Sums of squares for a spin-½ chain of period two with XIZ, XYY, ZZ and X terms

Each cell n ∈ ℤ has two spins ½, with Pauli matrices (Xₙ, Yₙ, Zₙ) and (X′ₙ, Y′ₙ, Z′ₙ), and

H = Σₙ [−X′ₙZ′ₙ₊₁ − 0.25 X′ₙYₙ₊₁Y′ₙ₊₁ + 0.25 Z′ₙZₙ₊₁ + 2 ZₙZ′ₙ + 0.5 Xₙ].

Bound the ground-state energy per cell, e, by writing H as a constant plus squares.

Bounds are rounded outwards (lower ones down, upper ones up), but values after ≈ are rounded to the nearest. Gaps come from the printed numbers.

Term by term, e ≥ −4. Anticommuting terms do better: (−X′₁Z′₂ − 0.25X′₁Y₂Y′₂ + 2Z₁Z′₁)² = 5.0625 and (0.25Z′₁Z₂ + 0.5X₂)² = 0.3125, so e ≥ −2.25 − √0.3125 ≥ −2.810.

A square A†A has a nonnegative mean, and a Pauli string's lies in [−1, 1]. Write ≃ for equality once summed over translates.
A = 7 + 4X₁ + 6Z₁Z′₁ has A†A = 101 + 56X₁ + 84Z₁Z′₁.
B = 6 + 5Z₁Z′₁ − 4X′₁Z′₂ − X′₁Y₂Y′₂ has B†B = 78 + 60Z₁Z′₁ − 48X′₁Z′₂ − 12X′₁Y₂Y′₂.
The summand of H is then ≃ (1/112) A†A + (1/48) B†B − 283/112 + (1/4) Z′₁Z₂, so e ≥ −283/112 − 1/4 = −311/112 ≈ −2.7768.

A better choice:
C = 6 − iY′₁ + 5Z₁Z′₁ − 4X′₁Z′₂ − X′₁Y₂Y′₂ has C†C = 79 − 10Z₁X′₁ + 60Z₁Z′₁ − 48X′₁Z′₂ − 8Z′₁Z′₂ − 12X′₁Y₂Y′₂ − 2Z′₁Y₂Y′₂.
D = 4 + 2X₂ + iY′₂ + Z′₁Z₂ + 3Z₂Z′₂ has D†D = 31 + 16X₂ + 8Z′₁Z₂ + 6Z₂X′₂ + 24Z₂Z′₂ + 6Z′₁Z′₂ ≃ 31 + 16X₁ + 6Z₁X′₁ + 24Z₁Z′₁ + 8Z′₁Z₂ + 6Z′₁Z′₂.
E = Y′₁ − iX′₁Z′₂ + iX′₁Y₂Y′₂ has E†E = 3 − 2Z′₁Z′₂ + 2Z′₁Y₂Y′₂.
The summand of H is then ≃ (1/48) C†C + (1/32) D†D + (1/96) E†E − 127/48 + (1/48) Z₁X′₁ + (1/48) Z′₁Y₂Y′₂, so e ≥ −127/48 − 1/48 − 1/48 = −43/16 ≈ −2.6875.

Matrix-product states of bond dimension χ give e ≤ −2.5360 (χ = 2), −2.5386 (χ = 4) and −2.5387 (χ = 8 to 32). From its unrounded means, the best has ⟨C†C⟩ = 3.4, ⟨D†D⟩ = 1.19 and ⟨E†E⟩ = 0.98. With their weights these contribute 0.071 + 0.037 + 0.010 = 0.118 to its excess of about 0.149 over −43/16, and the leftover strings the rest. The best product state found has −2.4941, which puts the correlation energy at about 0.0446. Gaps to −2.5387 below are fractions of that.

A semidefinite program finds the best squares built from all strings, of limited length, in a window of sites (ordered 1, 1′, 2, …), with leftover terms of H bounded by their size:

most factors | most sites spanned | window | strings | e ≥ | gap | time
1 | 1 | 4 | 13 | −3.355 | 18× | 0.01 s
1 | 1 | 12 | 37 | −3.355 | 18× | 0.01 s
2 | 2 | 4 | 40 | −2.643 | 234% | 0.01 s
2 | 2 | 10 | 112 | −2.590 | 115% | 0.1 s
2 | 3 | 6 | 100 | −2.564 | 57% | 0.08 s
3 | 3 | 4 | 112 | −2.643 | 234% | 0.05 s
3 | 3 | 6 | 208 | −2.5475 | 20% | 0.6 s
2 | 3 | 10 | 184 | −2.559 | 46% | 0.7 s
3 | 3 | 8 | 304 | −2.5454 | 15% | 7 s
3 | 4 | 6 | 397 | −2.54681 | 18% | 3 s

So −2.5454 ≤ e ≤ −2.5387. The lower bound comes from the row (3, 3, 8), by a separate certificate that is not printed. The row (2, 3, 6) falls from −2.564 to −2.570 when the squares may not use ZₙY′ₙ anywhere, −2.569 without X′ₙ, −2.569 without Z′ₙ, −2.568 without Z′ₙZ′ₙ₊₁, −2.568 without ZₙZ′ₙ, −2.566 without Zₙ, −2.566 without Z′ₙZₙ₊₁ and −2.566 without the identity. Other strings, which it uses no more than these, were not tested.

uncertified mean | best row's optimum | trial state
X′ₙZ′ₙ₊₁ | 0.388 | 0.381
X′ₙYₙ₊₁Y′ₙ₊₁ | 0.114 | 0.090
Z′ₙZₙ₊₁ | −0.771 | −0.800
ZₙZ′ₙ | −0.885 | −0.891
Xₙ | −0.334 | −0.307
ZₙX′ₙ | −0.264 | −0.277
Z′ₙZ′ₙ₊₁ | 0.730 | 0.758
Z′ₙYₙ₊₁Y′ₙ₊₁ | −0.285 | −0.252